Testing a 2-RDM bound against second-order perturbation theory: 8 electrons in 7 orbitals of acetylene beside the allyl anion, 2.20 Å apart

Acetylene beside the allyl anion, stacked in parallel 2.20 Å apart (atoms 1 to 4 are the first one's). Bond lengths in Å: C1–C2 1.19; C5–C6, C6–C7 1.37; C5–H8 1.08. We keep 8 electrons in 7 localized RHF/6-31G orbitals, and freeze the other 30. Filled in the mean field: 1 = σ(C5–H8), 2 = π(C1–C2), 3 = π(C5–C6), 4 = π(C6–C7). Empty: 5 = π*(C5–C6–C7), 6 = π*(C1–C2), 7 = σ*(C5–H8).

H = Σ h_pq E_pq + ½ Σ (pq|rs)(E_pq E_rs − δ_qr E_ps), where E_pq = a_p†a_q + b_p†b_q, and a and b annihilate up and down electrons. Our bounds are for this finite model, defined by these rounded integrals, with h_pq = h_qp, (pq|rs) = (qp|rs) = (rs|pq) and all others zero. Repulsion integrals under 8 were replaced by their mean field. All energies are in millihartree.
h11 = −2669, h22 = −1922, h33 = −2270, h44 = −1899, h55 = −1845, h66 = −1570, h77 = −1796, h12 = 1, h13 = 29, h14 = −5, h15 = 15, h17 = −211, h23 = 56, h24 = 56, h25 = −26, h26 = 38, h34 = −104, h35 = −100, h36 = 45, h45 = 145, h46 = 14, h56 = 36, h57 = 1
(11|11) = 675, (11|22) = 185, (11|33) = 405, (11|44) = 206, (11|55) = 305, (11|66) = 191, (11|77) = 636, (22|22) = 475, (22|33) = 221, (22|44) = 221, (22|55) = 223, (22|66) = 478, (22|77) = 184, (33|33) = 452, (33|44) = 256, (33|55) = 381, (33|66) = 227, (33|77) = 413, (44|44) = 452, (44|55) = 381, (44|66) = 227, (44|77) = 206, (55|55) = 468, (55|66) = 225, (55|77) = 314, (66|66) = 506, (66|77) = 190, (77|77) = 646
(13|13) = 28, (15|15) = 12, (17|17) = 156, (26|26) = 136, (34|34) = 16, (35|35) = 88, (37|37) = 19, (45|45) = 88, (57|57) = 9
(11|26) = −19, (11|35) = 93, (11|36) = −30, (11|45) = −38, (11|56) = −18, (22|13) = −11, (22|15) = −8, (22|17) = 12, (22|25) = −15, (22|35) = −12, (22|36) = 26, (22|45) = −12, (22|46) = −26, (33|17) = 86, (33|23) = −9, (33|25) = 10, (33|26) = −20, (33|34) = 13, (33|35) = 54, (33|36) = −24, (33|45) = −63, (33|56) = −16, (44|17) = 17, (44|24) = −9, (44|25) = 10, (44|26) = 20, (44|34) = 13, (44|35) = −63, (44|45) = 54, (44|46) = 24, (44|56) = 16, (55|17) = 58, (55|23) = −11, (55|24) = −11, (55|25) = 17, (55|34) = 37, (55|35) = −49, (55|36) = −13, (55|45) = −49, (55|46) = 13, (66|13) = −11, (66|15) = −8, (66|17) = 14, (66|25) = −17, (66|35) = −8, (66|36) = 27, (66|45) = −8, (66|46) = −27, (77|26) = −19, (77|35) = 94, (77|36) = −30, (77|45) = −41, (77|56) = −19
(13|15) = 18, (13|37) = 19, (13|57) = 14, (15|37) = 13, (15|57) = 9, (17|35) = 31, (17|36) = −10, (17|45) = −15, (23|26) = 14, (24|26) = −14, (26|35) = −12, (26|45) = 12, (26|56) = −9, (34|35) = −26, (34|45) = −26, (35|36) = −12, (35|45) = 11, (35|56) = −10, (37|57) = 13, (45|46) = 12, (45|56) = 10

To see why a bound on the energy E of the lowest singlet is loose, we weaken the correlation. Let F = Σ ε_p n_p, where ε is the diagonal of the Fock matrix, and replace H by F + λ(H − F). Does the bound get the energy right to second order in λ, and which conditions make it do so? The variational 2-RDM (two-electron reduced density matrix) lower bound, or bootstrap, is a semidefinite program. Its unknowns are the one- and two-body moments (expectation values), and it minimizes ⟨H⟩ under conditions that the true state meets. The moments that it finds, the minimizer, need not be those of any state. They can be taken real, and averaged over spin rotations. We start with the sum rules ⟨N⟩ = 8, ⟨E_pq N⟩ = 8⟨E_pq⟩ and ⟨S²⟩ = 0, and with ⟨O†O⟩ ≥ 0 for every O that removes two electrons (the P condition), adds two (Q) or moves one (G). At each step we try further conditions, shortlist them by their results, and from that list keep the cheapest that gains at least two thirds as much as the best, as λ → 0 when we aim at weak coupling and otherwise at λ = 1. But if we aim at weak coupling and some get the second order right, we keep the cheapest of those.

For orbital 1, say, n1 = E11, m1 = 2 − n1, S1 is its spin, and z1, s1 and d1 project on zero, single and double occupation. A configuration lists the number of electrons in each orbital. The upper bound comes from a trial state, here the lowest singlet eigenvector, at −9636.659. Its main configurations, with their weights rounded down, are 2222000 94.1%, 2022020 2.5%, 2220200 0.97%, 2202200 0.93%, 0222002 0.70%, 1212101 0.14%. Numbers are computed in floating point unless they are called proved. Proved bounds are rounded outwards. Unproved energies and gains can be off by 1 in their last digit, as we round them so that they add up. Working uses the printed numbers, an expectation value given without working uses the unrounded moments, and a 0 may be a small number rounded.

The ε_p = h_pp + Σ_i [2(pp|ii) − (pi|pi)], summed over filled i, are −430, −193, −98, −97, 547, 540 and 907. The mean-field determinant has ⟨H⟩ = −9578.
Second-order perturbation theory lowers the energy by λ² times the sum over excitations of a squared matrix element divided by the rise in F. That is 136²/1466 ≈ 12.62 for 22→66, 156²/2674 ≈ 9.10 for 11→77, 88²/1288 ≈ 6.01 for 44→55, 88²/1290 ≈ 6.00 for 33→55, 4(13² − 13·31 + 31²)/1982 ≈ 1.47 for 13→57, 4·15²/1981 ≈ 0.45 for 14→57, 4·12²/1377 ≈ 0.42 for 24→56, 4·12²/1378 ≈ 0.42 for 23→56 and 1.12 for the rest, which add up to 37.61.

At λ = 1, ½ and ¼, the lowest singlet's energy less the determinant's, divided by λ², is −58.659, −45.679 and −41.221. The gaps that P, Q and G leave, divided by λ², are 3.526, 1.553 and 1.192. Their limit as λ → 0 comes from another semidefinite program, for the first- and second-order changes in the moments, and is 1.000. It isn't zero, so P, Q and G get even the second-order energy wrong.

Step 1. We aim at weak coupling, and look at λ = ¼, with the lowest eigenvector there as the trial state. We show a few of the moments, rounded, in units of 10⁻⁶. We mostly pick ones that differ a lot from the trial state's, or that a test below depends on.
moment | meaning | trial state | minimizer
z3 | π(C5–C6) empty | 360 | 402
m1m4 | holes in σ(C5–H8) times holes in π(C6–C7) | 16 | 226
m1n7 | holes in σ(C5–H8) times electrons in σ*(C5–H8) | 1085 | 1160
m2n5 | holes in π(C1–C2) times electrons in π*(C5–C6–C7) | 45 | 1538
n5n6 | electrons in π*(C5–C6–C7) times electrons in π*(C1–C2) | 73 | 1732
S3·S7 | spin correlation of π(C5–C6) and σ*(C5–H8) | 13 | 24
E71² | a pair from σ(C5–H8) to σ*(C5–H8) | −31768 | −32545
Against the trial state, the minimizer changes the terms of H that move no electrons by +0.076. Among the others, it saves most on moving a pair from σ(C5–H8) to σ*(C5–H8) (−0.030), then a pair from π(C5–C6) to σ*(C5–H8) (−0.021), then a pair from π(C6–C7) to π*(C5–C6–C7) (−0.020).
With K = n5 + n6 + n7 electrons excited, ⟨K(K − 1)⟩/⟨K⟩ would be 1 for double excitations alone. It is 1.00 in the trial state and 2.14 in the minimizer, whose excitations come in larger bunches.

To leading order, a double excitation's probability is the square of its amplitude, the moment that moves two electrons from given filled to given empty spin orbitals. So the sum of those squares, divided by half the number of excited electrons, should be at most 1 to that order. It is 0.999 in the trial state and 1.037 in the minimizer, which gets more amplitude than it pays for in excited electrons.

To find the numbered tests, we scan thousands of simple inequalities at the minimizer, and pick a few that it breaks, favouring short ones with a large estimated gain.

(1) An odd number of electrons in σ(C5–H8), π(C6–C7) and σ*(C5–H8) leaves a net spin. With Y = m1 − m4 − n7 + 1 and T = S1 + S4 + S7, Y + 2Tz is odd, so its square is at least 1, and averaging over rotations gives 3Y² + 4T² ≥ 3.
⟨Y²⟩ = ⟨1 + 3 m1 − m4 − n7 + 2 z1 + 2 z4 + 2 d7 − 2 m1m4 − 2 m1n7 + 2 m4n7⟩ = 1000000 + 3(608) − 810 − 628 + 2(272) + 2(390) + 2(289) − 2(226) − 2(1160) + 2(41) = 999598
⟨T²⟩ = ⟨¾ s1 + ¾ s4 + ¾ s7 + 2 S1·S4 + 2 S1·S7 + 2 S4·S7⟩ = ¾(64) + ¾(30) + ¾(49) + 2(3) + 2(−41) + 2(0) ≈ 31
⟨3Y² + 4T² − 3⟩ = 3(999598) + 4(31) − 3000000 = −1082, which is impossible. The trial state gives 144.

(2) The spin of σ*(C5–H8) can couple to π(C5–C6) only while that holds one electron, and S3·S7 is −¾ in a singlet and ¼ in a triplet. So S3·S7 ≤ ¼ s3.
⟨¼ s3 − S3·S7⟩ = ¼(35) − 24 = −15.25, which is impossible. The trial state gives 9.8.

Erdahl's T1 condition is ⟨O†O + OO†⟩ ≥ 0 for any sum O of products of three annihilators. The three-body terms cancel. T2 is like T1, but for products of a creator followed by two annihilators. T2′ extends T2 by letting each of its two squares add its own single annihilators, on any of the same orbitals, to O. Braces limit O to some orbitals. Three sets in braces give the orbitals for each of O's three factors. Doublet or quartet limits O to that spin. We can ask that a few orbitals have a positive reduced density matrix, with only the electron numbers and spins that the other orbitals can complete. Its higher moments are new unknowns, shared with any other condition on those orbitals.
A condition's cost is its number of Lagrange multipliers: one for an equation or inequality, and r(r + 1)/2 for each spin block with r rows, which makes 3724 for P, Q and G.
Several candidates are chosen in advance, with each factor on all the filled or all the empty orbitals. They include two blocks of T2′ that we already expect, together, to get the second order right. To search for good orbitals for another condition, we estimate the gains of many choices at the λ that we look at, solve with up to three of the most promising, and list the best at that λ. Other candidates may just take the orbitals of a numbered test. In all we solve with 17 conditions, and list 12.
condition | cost | gap/λ² at 1 | at ½ | at ¼ | as λ → 0
(1) alone | 1 | 3.510 | 1.481 | 1.126 | 0.974
density matrix of {3,7} | 15 | 3.499 | 1.539 | 1.177 | 0.989
T2′ on {1,3,7} | 606 | 3.359 | 1.385 | 1.026 | 0.839
quartet T1 | 630 | 3.027 | 1.330 | 1.048 | 0.943
T1 on {1,2,3,4}{5,6,7}{5,6,7} | 744 | 3.394 | 1.446 | 1.075 | 0.905
T2 on {1,2,3,4}†{5,6,7}{5,6,7} | 744 | 3.526 | 1.553 | 1.192 | 1.000
density matrix of {1,3,5,7} | 902 | 1.923 | 0.578 | 0.357 | 0.287
T1 on {1,2,3,4}{1,2,3,4}{5,6,7} | 1347 | 2.653 | 1.098 | 0.843 | 0.747
T2′ on {1,2,3,4}†{5,6,7}{5,6,7} | 1353 | 3.127 | 0.904 | 0.428 | 0.142
T2′ on {5,6,7}†{1,2,3,4}{1,2,3,4} | 2124 | 3.089 | 0.922 | 0.406 | 0.071
T2′ on {2,3,5,6}†{2,3,6}{2,5,6} | 2380 | 2.993 | 1.319 | 1.040 | 0.896
T2′ on {1,2,3,4}†{5,6,7}{5,6,7} plus T2′ on {5,6,7}†{1,2,3,4}{1,2,3,4} | 3477 | 2.831 | 0.733 | 0.285 | 0.000
The cheapest that gets the second order right, to these digits, is T2′ on {1,2,3,4}†{5,6,7}{5,6,7} plus T2′ on {5,6,7}†{1,2,3,4}{1,2,3,4}. We keep T2′ on {1,2,3,4}†{5,6,7}{5,6,7} plus T2′ on {5,6,7}†{1,2,3,4}{1,2,3,4}.

Step 2. We aim at full strength, and look at λ = 1. The unit is now 10⁻⁴.
moment | meaning | trial state | minimizer
m2n5 | holes in π(C1–C2) times electrons in π*(C5–C6–C7) | 36 | 410
m3n7 | holes in π(C5–C6) times electrons in σ*(C5–H8) | 25 | 159
n5n6 | electrons in π*(C5–C6–C7) times electrons in π*(C1–C2) | 46 | 467
S2·S5 | spin correlation of π(C1–C2) and π*(C5–C6–C7) | 1 | −17
E54² | a pair from π(C6–C7) to π*(C5–C6–C7) | −1982 | −2120
Against the trial state, the minimizer changes the terms of H that move no electrons by +4.97. Among the others, it saves most on moving a pair from π(C6–C7) to π*(C5–C6–C7) (−1.22), then a pair from π(C5–C6) to π*(C5–C6–C7) (−1.04), then two electrons from σ(C5–H8) and π(C5–C6) to π*(C5–C6–C7) and σ*(C5–H8) (−0.60).
⟨K(K − 1)⟩/⟨K⟩ is 2.12, against 1.07 in the trial state.

(3) The spin of π(C1–C2) can't pair fully with π*(C5–C6–C7) and π*(C1–C2) at once. They have spin j ≤ 1, and its product with a spin ½ is at least −(j + 1)/2. So S2·(S5 + S6) ≥ −s2.
⟨s2 + S2·S5 + S2·S6⟩ = 18 + (−17) + (−10) = −9, which is impossible. The trial state gives 6.6. Mixing in 9/15.6 ≈ 58% of the trial state would repair it, so alone it can close at most that much of the gap.

(4) An odd number of electrons in σ(C5–H8), π(C5–C6) and σ*(C5–H8) leaves a net spin. With Y = m1 + m3 − n7 − 1 and T = S1 − S3 + S7, Y + 2Tz is odd, so 3Y² + 4T² ≥ 3.
⟨Y²⟩ = ⟨1 − m1 − m3 + 3 n7 + 2 z1 + 2 z3 + 2 d7 + 2 m1m3 − 2 m1n7 − 2 m3n7⟩ = 10000 − 181 − 291 + 3(192) + 2(78) + 2(132) + 2(89) + 2(74) − 2(344) − 2(159) = 9844
⟨T²⟩ = ⟨¾ s1 + ¾ s3 + ¾ s7 − 2 S1·S3 + 2 S1·S7 − 2 S3·S7⟩ = ¾(25) + ¾(27) + ¾(14) − 2(−7) + 2(−10) − 2(6) = 31.5
⟨3Y² + 4T² − 3⟩ = 3(9844) + 4(31.5) − 30000 = −342, which is impossible. The trial state gives 104. So alone it can close at most 342/446 ≈ 77% of the gap.

We solve with 10 conditions, and list 8.
condition | cost | gap/λ² at 1 | at ½ | at ¼ | as λ → 0
(3) alone | 1 | 2.817 | 0.728 | 0.283 | 0.000
(4) alone | 1 | 2.636 | 0.684 | 0.268 | 0.000
quartet T1 | 630 | 2.467 | 0.630 | 0.241 | 0.000
T1 on {1,2,3,4}{5,6,7}{5,6,7} | 744 | 2.771 | 0.710 | 0.274 | 0.000
T1 on {1,2,3,4}{1,2,3,4}{5,6,7} | 1347 | 2.074 | 0.524 | 0.201 | 0.000
T2′ on {1,3,5,7} | 2928 | 1.928 | 0.496 | 0.191 | 0.000
T1 on {3,6,7}{4,5,6,7}{1,2,4,5,6,7} | 3181 | 1.334 | 0.327 | 0.126 | 0.000
T2 on {5,6,7}†{1,2,3,4}{5,6,7} | 3294 | 2.391 | 0.596 | 0.231 | 0.000
We keep T1 on {3,6,7}{4,5,6,7}{1,2,4,5,6,7}.

Step 3. We aim at full strength, and look at λ = 1.
moment | meaning | trial state | minimizer
m1n7 | holes in σ(C5–H8) times electrons in σ*(C5–H8) | 318 | 336
m2n5 | holes in π(C1–C2) times electrons in π*(C5–C6–C7) | 36 | 368
n5n6 | electrons in π*(C5–C6–C7) times electrons in π*(C1–C2) | 46 | 397
E31² | a pair from σ(C5–H8) to π(C5–C6) | 28 | 42
E51E73 | electrons from σ(C5–H8) to π*(C5–C6–C7) and from π(C5–C6) to σ*(C5–H8) | −150 | −263
Against the trial state, the minimizer changes the terms of H that move no electrons by +2.62. Among the others, it saves most on moving two electrons from σ(C5–H8) and π(C5–C6) to π*(C5–C6–C7) and σ*(C5–H8) (−0.49), then a pair from π(C6–C7) to π*(C5–C6–C7) (−0.38), then a pair from π(C5–C6) to σ*(C5–H8) (−0.30).
⟨K(K − 1)⟩/⟨K⟩ is 2.05, against 1.07 in the trial state.

(5) X = n7 − m1, the electrons in σ(C5–H8) and σ*(C5–H8) less 2, takes integer values, so X² ≥ X.
⟨X⟩ = ⟨n7 − m1⟩ = 184 − 177 = 7
⟨X²⟩ = ⟨m1 + n7 + 2 z1 + 2 d7 − 2 m1n7⟩ = 177 + 184 + 2(75) + 2(81) − 2(336) = 1
⟨½X(X − 1)⟩ = ½(1) − ½(7) = −3, which is impossible. The trial state gives 2.

(6) This tests the amplitude for moving a pair from σ(C5–H8) to π(C5–C6) with the T2′ operators u = n7a3, v = m1a3 and w = E31a1, writing (u,v) for ⟨u†v + vu†⟩.
(u,u) = ⟨n7 + 2 d7⟩ = 184 + 2(81) = 346
(v,v) = ⟨m1 + 2 z1⟩ = 177 + 2(75) = 327
(w,w) = ⟨½ m3 + z1 − ½ m1m3⟩ = ½(257) + 75 − ½(58) = 174.5
(u,v) = ⟨m1n7⟩ = 336
(u,w) = 0
(v,w) = ⟨E31²⟩ = 42
For O = 5u − 5v + w, (O,O) = 25(346) + 25(327) + 174.5 − 50(336) + 10(0) − 10(42) = −220.5, which is impossible. The trial state gives 47.

We solve with 11 conditions, and list 7.
condition | cost | gap/λ² at 1 | at ½ | at ¼ | as λ → 0
(5) for every choice of orbitals | 21 | 1.293 | 0.327 | 0.126 | 0.000
T2′ on {1,3,7} | 606 | 1.236 | 0.304 | 0.118 | 0.000
T1 on {1,2,3,4}{1,2,3,4}{5,6,7} | 1347 | 1.192 | 0.281 | 0.109 | 0.000
T2′ on {2,4,5,6} | 2928 | 1.078 | 0.258 | 0.100 | 0.000
quartet T2 on {1,2,3,4,5,6} | 4095 | 0.864 | 0.199 | 0.076 | 0.000
T2 on {1,2,3,4}†{1,2,3,4}{5,6,7} | 5832 | 1.149 | 0.251 | 0.094 | 0.000
doublet T1 | 6328 | 0.616 | 0.149 | 0.059 | 0.000
We keep doublet T1.

Step 4. We aim at full strength, and look at λ = 1.
moment | meaning | trial state | minimizer
m2n5 | holes in π(C1–C2) times electrons in π*(C5–C6–C7) | 36 | 165
n5n6 | electrons in π*(C5–C6–C7) times electrons in π*(C1–C2) | 46 | 183
n6n7 | electrons in π*(C1–C2) times electrons in σ*(C5–H8) | 11 | 105
E54² | a pair from π(C6–C7) to π*(C5–C6–C7) | −1982 | −2012
E51E73 | electrons from σ(C5–H8) to π*(C5–C6–C7) and from π(C5–C6) to σ*(C5–H8) | −150 | −192
Against the trial state, the minimizer changes the terms of H that move no electrons by +1.35. Among the others, it saves most on moving two electrons from σ(C5–H8) and π(C5–C6) to π*(C5–C6–C7) and σ*(C5–H8) (−0.33), then a pair from π(C6–C7) to π*(C5–C6–C7) (−0.26), then two electrons from σ(C5–H8) and π(C5–C6) to π*(C1–C2) and σ*(C5–H8) (−0.13).
⟨K(K − 1)⟩/⟨K⟩ is 1.49, against 1.07 in the trial state.

We solve with 6 conditions, and list 5.
condition | cost | gap/λ² at 1 | at ½ | at ¼ | as λ → 0
T1 on {1,2,3,4}{5,6,7}{5,6,7} | 744 | 0.616 | 0.149 | 0.059 | 0.000
density matrix of {2,4,5,6} | 902 | 0.499 | 0.105 | 0.034 | 0.000
T2 on {5,6,7}†{1,2,3,4}{5,6,7} | 3294 | 0.615 | 0.132 | 0.050 | 0.000
all of T1 | 6958 | 0.578 | 0.146 | 0.057 | 0.000
quartet T2 | 10878 | 0.404 | 0.079 | 0.026 | 0.000
We keep quartet T2.

At λ = 1 the gap is now 0.404, and the error in the second-order energy has gone from 1.000 to 0.000. Leaving out each addition in turn would lose 0.010, 0.035, 0.157 and 0.212 at λ = 1. For comparison, P, Q and G would leave 0.693 with all of T1 at a cost of 6958, or 0.050 with all of T2′ at a cost of 74781.

For the conditions that we kept, the Lagrange multipliers write H as a constant plus terms with nonnegative expectation values (a sum-of-squares certificate, too long to print). Rounding them and the trial state, checking in exact arithmetic and rounding the result outwards proves −9637.064 ≤ E ≤ −9636.659.
Evaluating the certificate in the trial state shows where the remaining gap is, rounded so as to add up: 0.001 in P, 0.021 in Q, 0.222 in G, 0.012 in T2′ on {1,2,3,4}†{5,6,7}{5,6,7} plus T2′ on {5,6,7}†{1,2,3,4}{1,2,3,4}, 0.002 in T1 on {3,6,7}{4,5,6,7}{1,2,4,5,6,7}, 0.043 in doublet T1 and 0.103 in quartet T2.